Sturmian bounds for H₆⁵⁺ as a piece of the face-centred cubic lattice

Nuclei 1–6, each of charge 1, are fixed at (0,0,1), (0,1,0), (1,0,0), (2,0,1), (3,0,0) and (3,1,1), in units of 1.5/√2. An electron in ℝ³, at distances r₁, …, r₆ from them, has H = −½Δ − 1/r₁ − … − 1/r₆ in atomic units. We enclose its ground energy E.

Bounds are rounded outwards (lower ones down, upper ones up), and the ratios Mv/v up for E's lower bound and down for its upper one. Gaps and percentages of −E come from the printed bounds.

The point group C₂ makes the sites within {1,5}, {2,6} and {3,4} equivalent. The table gives the distances Rᵢⱼ, the potential of the other charges Zⱼ, and ⟨H⟩ (rounded up) in each nucleus's own 1s orbital. Distances, overlaps and matrices are shown rounded, but used unrounded.
site | to 1 | to 2 | to 3 | to 4 | to 5 | to 6 | Σ Zⱼ/Rᵢⱼ | 1s energy
1 | 0 | 1.5 | 1.5 | 2.12 | 3.35 | 3.35 | 2.40 | −2.71
2 | 1.5 | 0 | 1.5 | 2.60 | 3.35 | 3.35 | 2.31 | −2.63
3 | 1.5 | 1.5 | 0 | 1.5 | 2.12 | 2.60 | 2.86 | −3.07
Site 3 gives E ≤ −3.07, and merging all 6 units of charge gives E ≥ −18.

In the inner product of −½Δ + k²/2, k/rᵢ = Σₙ Pᵢₙ/n, where Pᵢₙ projects on the n² Sturmians of shell n about site i (hydrogen orbitals, all with exponent k). So H ≥ −k²/2 exactly when K = Σ ZᵢPᵢₙ/n is at most k (Birman–Schwinger). Past shell N, replacing 1/n by 1/(N+1) raises K and gives a lower bound on E, while replacing it by 0 gives an upper bound. As Σₙ Pᵢₙ = 1, either leaves a finite matrix.

For N = 1, K ≤ 3 + ½Σ ZᵢPᵢ₁, and that sum's nonzero eigenvalues are those of Mᵢⱼ = S(Rᵢⱼ)Zⱼ, with the overlap S(R) = (1+kR)e^(−kR). For a positive v, the top one lies between the least and greatest (Mv)ᵢ/vᵢ (Collatz–Wielandt). At k = 3.6, S(1.5) = 0.029, S(2.12) = 0.0042, S(2.60) = 0.00090 and the rest are under 0.0005. Here are M, with its columns summed over equivalent sites, and a v:
M | 1,5 | 2,6 | 3,4 | v | Mv/v
1 | 1.000 | 0.029 | 0.033 | 1 | 1.063
2 | 0.029 | 1.000 | 0.030 | 1 | 1.059
3 | 0.033 | 0.030 | 1.029 | 1 | 1.092
So K ≤ 3 + 1.092/2 ≤ 3.6, and E ≥ −6.48.
For the upper bound, K ≥ Σ ZᵢPᵢ₁. At k = 1.75, S(1.5) = 0.263, S(2.12) = 0.115, S(2.60) = 0.059 and S(3.35) = 0.019. Here are M, with its columns summed over equivalent sites, and a v:
M | 1,5 | 2,6 | 3,4 | v | Mv/v
1 | 1.019 | 0.282 | 0.378 | 5 | 1.830
2 | 0.282 | 1.019 | 0.321 | 5 | 1.751
3 | 0.378 | 0.321 | 1.263 | 7 | 1.761
So K reaches 1.751 ≥ 1.75, and E ≤ −1.53125.

More shells, with k tuned, give these bounds in interval arithmetic. Only functions invariant under C₂ are needed, as the ground state is positive.
N | functions | tail 6/(N+1) | lower | upper | gap/(−E) | time
1 | 3 | 3 | −6.27 | −1.55 | 134% | 30 ms
2 | 15 | 2 | −4.13 | −2.37 | 50% | 20 ms
3 | 42 | 3/2 | −3.68 | −2.98 | 20% | 20 ms
4 | 90 | 6/5 | −3.57 | −3.32 | 7.1% | 30 ms
6 | 273 | 6/7 | −3.526 | −3.486 | 1.1% | 90 ms
8 | 612 | 2/3 | −3.519 | −3.504 | 0.43% | 0.5 s
12 | 1950 | 6/13 | −3.5152 | −3.5104 | 0.14% | 8.2 s
From N = 8 to 12 the gap falls like N^−2.8. The upper bound passes site 3's −3.07 by N = 4. An uncertified Ritz calculation in 294 Gaussians gives −3.5134.

A cut only misprices the weight beyond it. Here, uncertified, are the N = 12 trial state's weights ⟨Pᵢₙ⟩ in percent, the Gaussians' ⟨1/rᵢ⟩ = −∂E/∂Zᵢ, and the same derivative of the N = 2 lower bound.
site | n=1 | 2 | 3 | 4 | 5 | n>5 | ⟨1/rᵢ⟩ | at N=2
1 | 9.0 | 21.6 | 30.6 | 22.0 | 10.0 | 6.8 | 0.632 | 1.00
2 | 6.5 | 17.6 | 28.8 | 24.3 | 13.0 | 9.8 | 0.574 | 0.965
3 | 31.8 | 35.3 | 21.3 | 8.5 | 1.6 | 1.5 | 0.973 | 1.25
So ⟨−½Δ⟩ ≈ −3.513 + 2×0.632 + 2×0.574 + 2×0.973 ≈ 0.85. Cutting only some sites from 8 shells to 2 drops the lower bound from −3.519 to −3.733 for {2,6} (6.1% of −E), −3.689 for {1,5} (4.8%) and −3.573 for {3,4} (1.5%).

Changing the charge of {1,5}, at N = 8:
charge | E
0.25 | [−2.617, −2.605]
0.5 | [−2.909, −2.896]
0.75 | [−3.209, −3.195]
1 | [−3.519, −3.504]
1.25 | [−3.845, −3.824]
1.5 | [−4.196, −4.161]
E is concave in it, with slope −2⟨1/r₁⟩. So the chords from 1 to 0.5 and 1.25 prove 0.59 ≤ ⟨1/r₁⟩ ≤ 0.682.